Bounds on the lowest ²A₁′ and ⁴E′ levels of BH₃⁵⁺ (centred triangle, R = 2 bohr)

Three electrons move in the continuum around fixed nuclei: H(1), H(2) and H(3) form an equilateral triangle, at a distance R from B at its centre, where R = 2. In atomic units Ĥ = h₁ + h₂ + h₃ + 1/r₁₂ + 1/r₁₃ + 1/r₂₃, with h = −∇²/2 − 5/r_B − 1/r_H(1) − 1/r_H(2) − 1/r_H(3). Energies omit the nuclear repulsion, 3·5/2 + 3·1/3.464 ≈ 8.366. The point group is D3h, with B at (0, 0, 0), H(1) at (2.00, 0, 0), H(2) at (−1.00, 1.73, 0) and H(3) at (−1.00, −1.73, 0). In each of the sectors ²A₁′ (totally symmetric) and ⁴E′ (transforming like x), the levels are E₀ ≤ E₁ ≤ …, with each multiplet counted once. Enclose E₀.

Bounds are rounded outwards (lower ones and ρ down, upper ones up). Percentage gaps come from the printed numbers.

The simplest bound unites the centres. With the hydrogen-like g_A = −∇²/2 − 8/r_A, h = (5/8)g_B + (1/8)g_H(1) + (1/8)g_H(2) + (1/8)g_H(3), so dropping the repulsion and filling each g's shells gives at least −72 for doublets (1s² 2s) and −48 for quartets (1s 2s 2p). The states of h below −1.49 are counted by the eigenvalues above 1 of its Birman–Schwinger kernel. Expanding that in 2024 Sturmians, with a bound on the rest, shows that eigenvalue number 31 is at most 0.961, so there are only 30: 7×a₁′ + 6×e′ + 4×a₂″ + 3×e″ + a₂′. Gaussian orbitals |i⟩ approximate those, and 3×e′ + 3×a₁′ + 2×a₂″ more allow for correlation. Bounds on their residuals prove h ≥ Σ eᵢ|i⟩⟨i| − 1.49(1 − P), where P projects on all 41. These are the main ones used below, with their radius about the centre of charge, their mean inverse distance from each kind of centre (which shows where they sit) and their e:

orbital | √⟨r²⟩ | ⟨1/r_B⟩ | ⟨1/r_H(1)⟩ | e
1a₁′ | 0.346 | 5.00 | 0.50 | −14.002
1e′ | 1.12 | 1.23 | 0.53 | −4.681
2a₁′ | 1.30 | 1.24 | 0.52 | −4.645
1a₂″ | 1.06 | 1.28 | 0.47 | −4.541
2e′ | 2.0 | 0.66 | 0.65 | −3.119
3a₁′ | 2.1 | 0.69 | 0.62 | −2.961
1e″ | 1.9 | 0.63 | 0.44 | −2.676
4a₁′ | 2.3 | 0.64 | 0.39 | −2.514
5a₁′ | 2.5 | 0.47 | 0.47 | −2.064
1a₂′ | 2.6 | 0.44 | 0.44 | −1.954

Without repulsion a configuration has its bare energy, the sum of its e. Bazley's projection restores part of the repulsion: by Cauchy–Schwarz, 1/r₁₂ is at least the operator that is (Q r₁₂ Q)⁻¹ on a set Q of orbital pairs and 0 elsewhere. One use of it is to split Ĥ into pairs, as half the sum of hᵢ + hⱼ + 2/rᵢⱼ. Each term is then above −16.978 (³A₁′) as a triplet and −22.706 (¹A₁′) as a singlet. That gives (3/4)(−16.978 − 22.706) ≥ −29.763 for doublets, which have on average 3/2 pairs of each kind, and (3/2)(−16.978) ≥ −25.467 for quartets, whose three pairs are all triplets. With the three projected repulsions kept together, a state with an electron outside P is only known to lie above the other two electrons' bound plus that electron's −1.49. That is a ceiling on the bounds, at −25.258 − 1.49 = −26.748 for doublets and −17.766 − 1.49 = −19.256 for quartets. With all pairs in Q, the sectors with the lowest bounds are:

sector | lowest configuration | bare | configurations | E₀ ≥
²A₁′ | (1a₁′)² 2a₁′ | −14.002 − 14.002 − 4.645 = −32.649 | 2335 | −28.194
²E′ | (1a₁′)² 1e′ | −14.002 − 14.002 − 4.681 = −32.685 | 4095 | −28.047
²A₂″ | (1a₁′)² 1a₂″ | −14.002 − 14.002 − 4.541 = −32.545 | 2061 | −27.780
²E″ | (1a₁′)² 1e″ | −14.002 − 14.002 − 2.676 = −30.680 | 3549 | −26.848
²A₂′ | (1a₁′)² 1a₂′ | −14.002 − 14.002 − 1.954 = −29.958 | 1771 | ceiling
⁴E′ | 1a₁′ 1e′ 2a₁′ | −14.002 − 4.681 − 4.645 = −23.328 | 1851 | −20.906
⁴A₂′ | 1a₁′ (1e′)² | −14.002 − 4.681 − 4.681 = −23.364 | 882 | −20.708
⁴A₂″ | 1a₁′ 2a₁′ 1a₂″ | −14.002 − 4.645 − 4.541 = −23.188 | 930 | −20.677
⁴E″ | 1a₁′ 1e′ 1a₂″ | −14.002 − 4.681 − 4.541 = −23.224 | 1695 | −20.493
⁴A₁′ | 1a₁′ 1e′ 2e′ | −14.002 − 4.681 − 3.119 = −21.802 | 984 | −19.781

The next bare energies in ²A₁′ are (1a₁′)² 3a₁′ at −30.965, (1a₁′)² 4a₁′ at −30.518 and (1a₁′)² 5a₁′ at −30.068. The next bare energies in ⁴E′ are 1a₁′ 1e′ 2e′ at −21.802, 1a₁′ 2a₁′ 2e′ at −21.766 and 1a₁′ 1e′ 3a₁′ at −21.644. With Q limited to pairs of the lowest orbitals (47 s in all), the ceiling and the first two levels' bounds are:

orbitals | ²A₁′ ceiling | E₀ ≥ | E₁ ≥ | ⁴E′ ceiling | E₀ ≥ | E₁ ≥
3 | −27.204 | −30.360 | −28.676 | −20.138 | −22.418 | −21.768
4 | −27.143 | −28.686 | −28.615 | −20.034 | −21.221 | −21.065
5 | −27.141 | −28.682 | −28.613 | −19.343 | −21.065 | −20.973
8 | −27.124 | −28.659 | −28.149 | −19.327 | −21.045 | −20.501
13 | −27.111 | −28.629 | −27.686 | −19.311 | −21.008 | −19.923
18 | −27.109 | −28.625 | −27.477 | −19.310 | −21.006 | −19.918
30 | −27.096 | −28.604 | −27.451 | −19.302 | −20.990 | −19.892
36 | −27.041 | −28.526 | −27.380 | −19.281 | −20.953 | −19.853
41 | −26.748 | −28.194 | −27.057 | −19.256 | −20.906 | −19.815

For a normalized ψ of K symmetrized correlated Gaussians, λ = ⟨Ĥ⟩ is an upper bound and r = (Ĥ − λ)ψ is the residual. If λ < ρ ≤ E₁, then (Ĥ − E₀)(Ĥ − ρ) ≥ 0, which gives Temple's E₀ ≥ λ − ‖r‖²/(ρ − λ). Even with half its kinetic energy, h is certified to stay above −30. So with T the electrons' kinetic energy and any s > 0, Ĥ + c ≥ (T + s)/2 for c = 90 + s/2. Dividing the product by Ĥ + c discounts the residual's short wavelengths, and gives the weighted bound E₀ ≥ λ − μ(ρ + c)/(ρ − λ) for a certified μ ≥ 2⟨r|(T + s)⁻¹|r⟩. Both norms are rounded up far enough to cover the rounding of λ.

²A₁′ has ρ = −27.057, s = 20 and c = 100:

K | λ | ‖r‖² | μ | Temple's bound | weighted bound | seconds
1 | −25.691 | 351 | 3.74 | no bound | no bound | 0.2
2 | −27.385 | 306 | 1.11 | −960.4 | −274.235 | 0.4
4 | −27.771 | 211 | 0.309 | −323.3 | −59.339 | 1
8 | −27.897 | 107 | 0.0921 | −155.3 | −35.895 | 2.3
16 | −27.932 | 67.1 | 0.0252 | −104.7 | −30.033 | 6.8
32 | −27.943 | 41.6 | 0.00697 | −74.9 | −28.517 | 24
64 | −27.946 | 18.2 | 0.00129 | −48.5 | −28.052 | 88

In the last row ρ − λ = 0.889, so the weighted bound subtracts 0.00129·72.943/0.889 ≤ 0.106.

⁴E′ has ρ = −19.815, s = 20 and c = 100:

K | λ | ‖r‖² | μ | Temple's bound | weighted bound | seconds
1 | −18.806 | 199 | 2.97 | no bound | no bound | 0.2
2 | −20.323 | 190 | 0.801 | −394.4 | −146.757 | 0.4
4 | −20.678 | 138 | 0.253 | −180.6 | −44.186 | 0.9
8 | −20.816 | 87.4 | 0.0862 | −108.2 | −27.722 | 2.2
16 | −20.861 | 53.6 | 0.0282 | −72.2 | −23.023 | 6.5
32 | −20.876 | 26.6 | 0.0100 | −46.0 | −21.632 | 21
64 | −20.881 | 15.1 | 0.00305 | −35.1 | −21.111 | 80

In the last row ρ − λ = 1.066, so the weighted bound subtracts 0.00305·80.185/1.066 ≤ 0.230.

Here are the lower bounds together. In brackets is each one's gap to the best upper bound, relative to the ionization energy (the ion's ground energy, from a separate trial function, less this level's upper bound: −25.031 + 27.946 = 2.915 for ²A₁′) and the mean electron repulsion (2.192 for ⁴E′).

method | ²A₁′ | ⁴E′
united centres | −72 (1511%) | −48 (1237%)
bare | −32.649 (161%) | −23.328 (112%)
pairs | −29.763 (62%) | −25.467 (209%)
Bazley, 41 orbitals | −28.194 (8.5%) | −20.906 (1.1%)
Temple | −48.5 (705%) | −35.1 (649%)
weighted | −28.052 (3.6%) | −21.111 (10%)
E₀ ∈ | [−28.052, −27.946] | [−20.906, −20.881]

⁴E′ − ²A₁′ is in [7.040, 7.171], and the first row whose bound on ⁴E′ proves that order is "bare". Adding at least 8.366 for the centres puts ²A₁′ above −19.686, at least 2.786 above separated ground-state B³⁺ + H + H⁺ + H⁺ (at most −(5 − 5/16)² − 1/2 ≤ −22.472, by a screened 1s² trial function). Adding at least 8.366 for the centres puts ⁴E′ above −12.540, at least 0.960 above separated ground-state B⁴⁺ + H + H + H⁺ (−25/2 − 1/2 − 1/2 = −13.5). With only ²E′ ≥ −28.047 from Bazley's projection, this does not prove ²A₁′ to be the lowest doublet. The lowest quartet is ⁴E′, as the same methods give ⁴A₂′ ≥ −20.708, ⁴A₂″ ≥ −20.677, ⁴E″ ≥ −20.493 and at least −19.781 in every other sector. The last trial functions have these means, which are not bounds (Σ runs over the electrons or their pairs, and equivalent centres are averaged):

state | kinetic energy | r₁₂ | Σ1/rᵢⱼ | Σ1/r_B | Σ1/r_H(1)
²A₁′ | 23.587 | 1.24 | 4.305 | 10.239 | 1.547
⁴E′ | 16.314 | 1.71 | 2.192 | 6.922 | 1.592